Onsager's bound for 45 ions in a round harmonic trap

45 classical point ions move in three dimensions: 25 of kind A (charge q = 1, stiffness s = 1) and 20 of kind B (charge q = 1, stiffness s = 2). A pair at distance r has the energy qq′/r, and the trap gives each particle qsρ²/2, where ρ is its distance from the centre. Enclose the lowest energy E₀.

Bounds are rounded outwards (lower ones down, upper ones up). Percentage gaps come from the printed bounds.

Onsager's idea is to smear each charge over a ball of radius a. By Newton's theorem that can only lower the repulsions, and it adds the self-energy 3q²/(5a). The result is a charged fluid, whose energy is convex in its density, so it can't lie below the fluid's equilibrium.

The fluid. A layer that encloses the charge y balances at ρ³ = y/s, and adds (3/2)(sy²)^(1/3) per unit charge, whose integral is 0.9(sy⁵)^(1/3). Stiffer kinds lie inside, with empty gaps between them.
kind | y | ρ | energy
B | 0 to 20 | 0 to 2.154 | 167.097
A | 20 to 45 | 2.714 to 3.557 | 379.760
The total is 546.857.

Smearing also raises a particle's trap energy by (3/10)qsa². The two costs are least at a³ = q/s, when the ball has the fluid's density, and then total 0.9q²/a. The table uses the unrounded a.
kind | a | cost each | cost in all
A | 1 | 0.9 | 22.500
B | 0.7937 | 1.13393 | 22.679
Subtracting 45.179 gives E₀ ≥ 501.67.

The best of 300 numerical descents gives 501.67 ≤ E₀ ≤ 504.90. Its particles lie at these ρ:
kind | fluid | crystal | 2a | median distance to the nearest particle of any kind
A | 2.71–3.56 | 25 at 3.08–3.11 | 2.00 | 1.76
B | 0.00–2.15 | 1 at 0.01, 19 at 1.56–1.65 | 1.59 | 1.25

Overlapping balls account for 2.7% of the gap (uncertified, from unrounded values): 21 AB pairs within 1.79, the closest at 1.66 (under 0.1%) and 56 BB pairs within 1.59, the closest at 1.22 (2.7%). The rest is the smeared crystal's energy above the fluid's. Relative to the correlation energy, 41.96, by which the crystal undercuts the 546.857 of the fluid, the gap is 7.7%. Other shapes, each at its best size, do no better:
smearing | lower bound | gap
hollow spheres | 499.42 | 13%
Gaussian clouds | 500.14 | 11%
balls of one radius, 0.885 | 501.07 | 9.1%

By the virial theorem the trap holds a third of E₀, so in any ground state its energy is between 167.22 and 168.30.